Chiral Rabi model with a Kerr term: lowest level of a sector

A doublet (σz = ±1, σ₊ = σ₋† = |↑⟩⟨↓|) couples to untruncated oscillators a and b. In units of a's quantum,
H = a†a + b†b + 0.5σz + 0.25a†²a² + 0.8(aσ₊ + a†σ₋) + 0.8(b†σ₊ + bσ₋).
Enclose the lowest energy E among the states that H connects to |0,0,↓⟩ (no quanta in a, none in b).

Bounds are rounded outwards (lower ones down, upper ones up). Gaps, misses and percentage errors come from the printed numbers.

aσ₊ annihilates |0,0,↓⟩, and b†σ₊ and a†σ₋ alternately generate |0,0,↓⟩, |0,1,↑⟩, |1,1,↓⟩, |1,2,↑⟩, |2,2,↓⟩, …. In this chain d(n) = ⟨n|H|n⟩ and β(n) = ⟨n−1|H|n⟩², counting sites from 0.
|j,j,↓⟩: d(2j) = j + j − 0.5 + 0.25j(j−1) = 0.25j² + 1.75j − 0.5, β(2j) = 0.64j.
|j,j+1,↑⟩: d(2j+1) = j + (j+1) + 0.5 + 0.25j(j−1) = 0.25j² + 1.75j + 1.5, β(2j+1) = 0.64(j+1).
Thus d = −0.5, 1.5, 1.5, 3.5, 4, 6, 7, 9, … and β = 0, 0.64, 0.64, 1.28, 1.28, 1.92, 1.92, 2.56, ….

For any weight q > 0, a link can lower the energy by at most qψ(n)² + (β/q)ψ(n−1)², by a completed square. So H ≥ diag R, with R(n) = d(n) − q(n) − β(n+1)/q(n+1) and q(0) = 0. The weights q(2j) = 2j and q(2j+1) = 2(j+1) give
R(2j) = 0.25j² + 1.75j − 0.5 − 2j − 0.32 = 0.25j² − 0.25j − 0.82,
R(2j+1) = 0.25j² + 1.75j + 1.5 − 2(j+1) − 0.32 = 0.25j² − 0.25j − 0.82.
So R = −0.82, −0.82, −0.82, −0.82, −0.32, … and E ≥ R(0) = −0.82.

Now keep sites 0 to 4 exact. For the tail, q(2j) = 1.6j and q(2j+1) = 1.6(j+1) give
R(2j) = 0.25j² + 1.75j − 0.5 − 1.6j − 0.4 = 0.25j² + 0.15j − 0.9,
R(2j+1) = 0.25j² + 1.75j + 1.5 − 1.6(j+1) − 0.4 = 0.25j² + 0.15j − 0.5.
Beyond site 4, R(n) ≥ R(5) = 0.8 ≥ x = −0.821, so there the pivots of H − x, eliminated inwards by p(n) = d(n) − x − β(n+1)/p(n+1), are at least q(n). From q(5) = 4.8, rounding down:
p(4): 4.821 − 1.92/4.8 → 4.421
p(3): 4.321 − 1.28/4.421 → 4.031
p(2): 2.321 − 1.28/4.031 → 2.003
p(1): 2.321 − 0.64/2.003 → 2.001
p(0): 0.321 − 0.64/2.001 → 0.001
All are positive, so E ≥ −0.821. The state ψ = (20, −8, 3, −1) has Σψ² = 474 and Σdψ² = −200 + 96 + 13.5 + 3.5 = −87, and the links subtract 2(160√0.64 + 24√0.64 + 3√1.28) ≥ 301.18, so ⟨H⟩ ≤ (−87 − 301.18)/474 ≤ −0.818.

The coupling lowers the level by S = d(0) − E ≈ 0.320. Each row is a separate certificate, whose pivots keep more digits than the worked ones.
last site kept | lower (pivots) | upper (chain cut there) | gap/S | time
1 | −0.832 | −0.780 | 0.16 | 4 ms
2 | −0.8219 | −0.8141 | 0.024 | 3 ms
3 | −0.82015 | −0.81949 | 0.0021 | 4 ms
4 | −0.819949 | −0.819907 | 1.3e-4 | 5 ms
5 | −0.8199372 | −0.8199352 | 6.3e-6 | 4 ms
6 | −0.819936421 | −0.819936358 | 2.0e-7 | 5 ms

The bound −0.82 misses by 0.020% of S, of which 87% is ⟨R⟩ − R(0) and 13% the dropped squares. Uncertified, ⟨a†a⟩ ≈ 0.0234, ⟨b†b⟩ ≈ 0.160 and ⟨σz⟩ ≈ −0.727.

Second-order perturbation theory about site 0 gives −0.5 − 0.64/2 ≈ −0.820000, which is too low by 0.020% of S. Fourth order adds (0.64/2²)(0.64/2 − 0.64/2) ≈ 0, and the sum, −0.820000, is too low by 0.020% of S.

With the couplings scaled by λ, new round weights, and the miss and S taken from each row's upper bound:
λ | bound from the least R | E | its miss/S
0.25 | −0.5200000000 | [−0.5199999990, −0.5199999988] | at most about 6.0e-6%
0.5 | −0.580000000 | [−0.579999725, −0.579999724] | 3.5e-4%
1.5 | −1.22000 | [−1.21866, −1.21865] | 0.19%
2 | −1.78000 | [−1.77003, −1.77002] | 0.79%
3 | −3.380 | [−3.269, −3.268] | 4.0%